Bounds on the spread of a π₁ hole in 1H-1,2,4-triazole

1H-1,2,4-Triazole, C₂H₃N₃, is the planar ring NH–N–CH–N–CH, numbered 1 to 5 in that order. The ring atoms lie on a circle in the yz plane, with z pointing from its centre to N1 and numbers increasing from +z towards +y, and outside bonds are radial. It has N1–N2 = 1.33, N2–C3 = 1.32, C3–N4 = 1.36, N4–C5 = 1.31, C5–N1 = 1.37, N–H = 1.01 and C–H = 1.09 Å. Ĥ is the Coulomb Hamiltonian of 6 π electrons (30 more are frozen) in 5 orbitals: π₁² π₂² π₃² of Hartree–Fock (RHF) in cc-pVDZ, and the 2 virtual π combinations closest to the STO-3G space. Its rounded integrals define a finite-basis problem, not the continuum one. Energies are in eV, with totals counted from E(RHF) = −240.814 Eh. The Fock levels are π₁ −17.19 (39% on N1), π₂ −11.24 (46% on N4), π₃ −9.95 (37% on N2), π₄ 6.67 (34% on C5) and π₅ 8.86 (37% on C3). Percentages are uncertified weights of orbitals on atoms and, below, of vectors in excitations i → a of the RHF determinant (only the largest are listed).

ψ is the lowest of 50 ¹A′ states (in Cs). An electron is suddenly removed from π₁. Bound the probability F(t) that the ion is left less than t above ψ, from k Lanczos steps on the normalized hole state. Their diagonal and off-diagonal elements a_k and b_k are fixed by its first 2k energy moments (ψ comes from an untimed, verified diagonalization). Bounds are rounded outwards. Widths are taken from the printed bounds; other table entries, intermediate steps and diagnostics use unrounded values.

The π₁ spin orbital has occupation 0.9894, and its hole spreads over 75 ²A″ states with mean a₁ = 17.407, against Koopmans' 17.19. The variance, b₁² = 3.790², is 24% π₂ π₃ → π₄, 20% π₂² → π₄ and 9.9% π₃² → π₄. By Cantelli, F(13) ≤ 3.790²/(3.790² + 4.407²) ≈ 0.426 and F(25) ≥ 7.593²/(3.790² + 7.593²) ≈ 0.800.

With a₂ = 23.696 and b₂ = 6.929, the orthonormal polynomials at t = 19 are p₁ = 1.593/3.790 = 0.4203 and p₂ = (−4.696×0.4203 − 3.790)/6.929 = −0.8318. So a line at 19 can hold at most 1/(1 + 0.4203² + 0.8318²) ≈ 0.536. It does so when the Lanczos matrix is extended to 3×3 with the diagonal element 19 − 6.929×0.4203/(−0.8318) ≈ 22.5, which gives the rounded weights 0.4195 at 13.9, 0.5351 at 19 and 0.0454 at 30.7. By the Chebyshev–Markov–Stieltjes inequalities, its weight below t, without and with that line, encloses the true one: F(19) is in [0.419, 0.955]. No gap is needed.

The chain goes on with (a, b) = (34.6, 11.1), (41.2, 12.8), …, and 32 steps take 2 ms. The table bounds F(t), and its last row the most that any cell of a fine partition of the energy axis can hold:
t | k = 1 | k = 2 | k = 4 | k = 8 | k = 16 | k = 32
13 | [0, 0.426] | [0, 0.256] | [0, 0.073] | [0, 0.028] | [0.002, 0.003] | [0.002, 0.003]
15 | [0, 0.713] | [0, 0.683] | [0, 0.675] | [0.014, 0.653] | [0.492, 0.633] | [0.630, 0.631]
16 | [0, 0.879] | [0.001, 0.867] | [0.230, 0.739] | [0.483, 0.669] | [0.627, 0.634] | [0.630, 0.631]
17 | [0, 0.989] | [0.089, 0.918] | [0.429, 0.771] | [0.580, 0.681] | [0.629, 0.637] | [0.630, 0.631]
18 | [0.023, 1] | [0.263, 0.940] | [0.518, 0.811] | [0.608, 0.703] | [0.630, 0.650] | [0.638, 0.639]
19 | [0.150, 1] | [0.419, 0.955] | [0.567, 0.862] | [0.621, 0.749] | [0.632, 0.687] | [0.646, 0.652]
21 | [0.473, 1] | [0.614, 0.980] | [0.635, 0.968] | [0.651, 0.955] | [0.704, 0.933] | [0.734, 0.927]
25 | [0.800, 1] | [0.801, 1] | [0.877, 0.994] | [0.923, 0.983] | [0.936, 0.977] | [0.946, 0.974]
any one line | ≤ 1 | ≤ 0.88 | ≤ 0.69 | ≤ 0.65 | ≤ 0.63 | ≤ 0.63

Diagonalization (uncertified) finds the main lines 0.63 at 14.88 (59% π₁ hole), 0.055 at 19.70 (32% π₂ π₃ → π₄), 0.033 at 20.43 (46% π₂ π₃ → π₅) and 0.19 at 21.00 (21% π₂ π₃ → π₅). The widest interval left, at t = 21, is 0.001 eV from the line at 21.00. By k = 32, at least 37% of the π₁ hole is provably outside its strongest line.

For each hole, the same bounds on F at a window's two ends bound the weight in it:
hole | occupation | a₁ | b₁ | k | heaviest Ritz line | window | weight in it
π₁ | 0.989 | 17.41 | 3.79 | 32 | 0.628 at 14.88 | 13 to 17 | [0.628, 0.629]
π₂ | 0.981 | 11.68 | 3.93 | 32 | 0.919 at 10.60 | 9 to 13 | [0.919, 0.920]
π₃ | 0.966 | 10.67 | 3.17 | 32 | 0.937 at 9.92 | 8 to 12 | [0.937, 0.938]